Gap of an XYZ ferromagnet at its factorizing field on the stack of kagome layers

Spins ½ sit on the stack of kagome layers (each site has 4 in-plane bonds and 2 interlayer bonds). H sums a term h over the bonds: P + 3Q on in-plane bonds and P + Q on interlayer bonds, where P projects on 3|↑↑⟩ − 4|↓↓⟩ and Q on the singlet. Bound the least nonzero level Δ in the limit of large tori.

All bounds are rounded outwards (lower ones down, upper ones up). The percentage width comes from the printed bounds.

In Pauli matrices, h = 1 − (99/100)XX′ − (51/100)YY′ − (1/2)ZZ′ − (7/100)(Z + Z′) on in-plane bonds and h = 1/2 − (49/100)XX′ − (1/100)YY′ − (7/100)(Z + Z′) on interlayer bonds. The two uniform products of |↑⟩ ± (√3/2)|↓⟩ have zero energy, and overlap by 1/7 per site.

Upper bounds. Call one ground state's spin 0 and the orthogonal spin 1. Then h on in-plane bonds gives 01 the energy 99/50 and 11 the energy 1/25, with amplitude −51/50 for 01 ↔ 10 and −2√3/25 for 01 ↔ 11; h on interlayer bonds gives 01 the energy 49/50 and 11 the energy 1/25, with amplitude −1/50 for 01 ↔ 10 and −2√3/25 for 01 ↔ 11. Waves of a few flips become orthogonal to both ground states on large tori. One flip spread evenly over all sites costs 4 × 24/25 + 2 × 24/25 = 144/25. The normalized uniform waves of one flip, two on in-plane bonds and two on interlayer bonds have the matrix [[144/25,−4√6/25,−4√3/25], [−4√6/25,69/5,0], [−4√3/25,0,446/25]], whose lowest level gives Δ ≤ 5.735. Bloch waves of all configurations within 1, 2 moves of one flip (12, 80 per cell, 0.06 s) give 5.735, 5.732, and 99.6% of the best one's weight is on single flips. Allowing up to 4 moves gains nothing in the first 4 digits.

Lower bounds come from H² ≥ γH. In H², products of disjoint bonds are ≥ 0, and adjacent ones obey {h,h′} ≥ −c(h + h′), with c set by the worse parity sector of three spins:
in-plane then in-plane, on ↓↑↑, ↑↓↑, ↑↑↓, ↓↓↓: h + h′ = [[93,−75,0,−24], [−75,150,−75,0], [0,−75,93,−24], [−24,0,−24,64]]/50, {h,h′} = [[2700,−6975,6201,−2568], [−6975,11250,−6975,3600], [6201,−6975,2700,−2568], [−2568,3600,−2568,2048]]/2500, c = 0.7529 ≤ 0.753
in-plane then interlayer, on ↓↑↑, ↑↓↑, ↑↑↓, ↓↓↓: h + h′ = [[93,−75,0,−24], [−75,100,−25,0], [0,−25,43,−24], [−24,0,−24,64]]/50, {h,h′} = [[2700,−3225,2451,−2568], [−3225,3750,−2325,2400], [2451,−2325,900,−1368], [−2568,2400,−1368,2048]]/2500, c = 0.2813 ≤ 0.282
interlayer then interlayer, on ↑↑↑, ↓↓↑, ↓↑↓, ↑↓↓: h + h′ = [[36,−24,0,−24], [−24,57,−25,0], [0,−25,50,−25], [−24,0,−25,57]]/50, {h,h′} = [[648,−1032,1200,−1032], [−1032,1600,−1425,1201], [1200,−1425,1250,−1425], [−1032,1201,−1425,1600]]/2500, c = 7/50
Also h ≤ h² ≤ 3h on in-plane bonds and h² = h on interlayer bonds. So the weakest bonds, the in-plane ones, are left with γ = 1 − 6 × 0.753 − 4 × 0.282 ≈ −4.6, which proves nothing.

Knabe's argument squares the star of bonds at each site, which counts each adjacent pair once and each h² twice. The star of 6 has gap ≥ 0.976. Then the weakest bonds, the in-plane ones, are left with γ = 0.976 + 0.976 − 3 ≈ −1.0, which proves nothing.
The triangles of bonds have gap 43/25. Square each instead, correct the count of h², and pay c for the adjacent pairs left over. Then the weakest bonds, the in-plane ones, are left with γ = 1 × 1.72 − 4 × 0.753 − 4 × 0.282 ≈ −2.4, which proves nothing.

A semidefinite program instead splits H² − γH, sharing out its nearby products and each P and Q among clusters so that every cluster's operator is ≥ 0:
clusters added | shapes so far | unknown weights | Δ ≥ | seconds
three connected sites | 4 | 10 | fails (≈ −0.30) | 0.02
a site with its neighbours and all their mutual bonds | 5 | 24 | 0.952 | 0.2
loops of 3, 4 and 6 sites | 7 | 36 | 3.99 | 0.3
all connected sets of 4 | 19 | 122 | 4.10 | 0.5
all connected sets of 5 | 64 | 701 | 4.72 | 3
two loops with a common bond, up to 7 sites | 68 | 765 | 5.680 | 3
Without the products of disjoint bonds, the last row would give 0.953.

So 5.680 ≤ Δ ≤ 5.732, a width of 0.91% of the upper bound.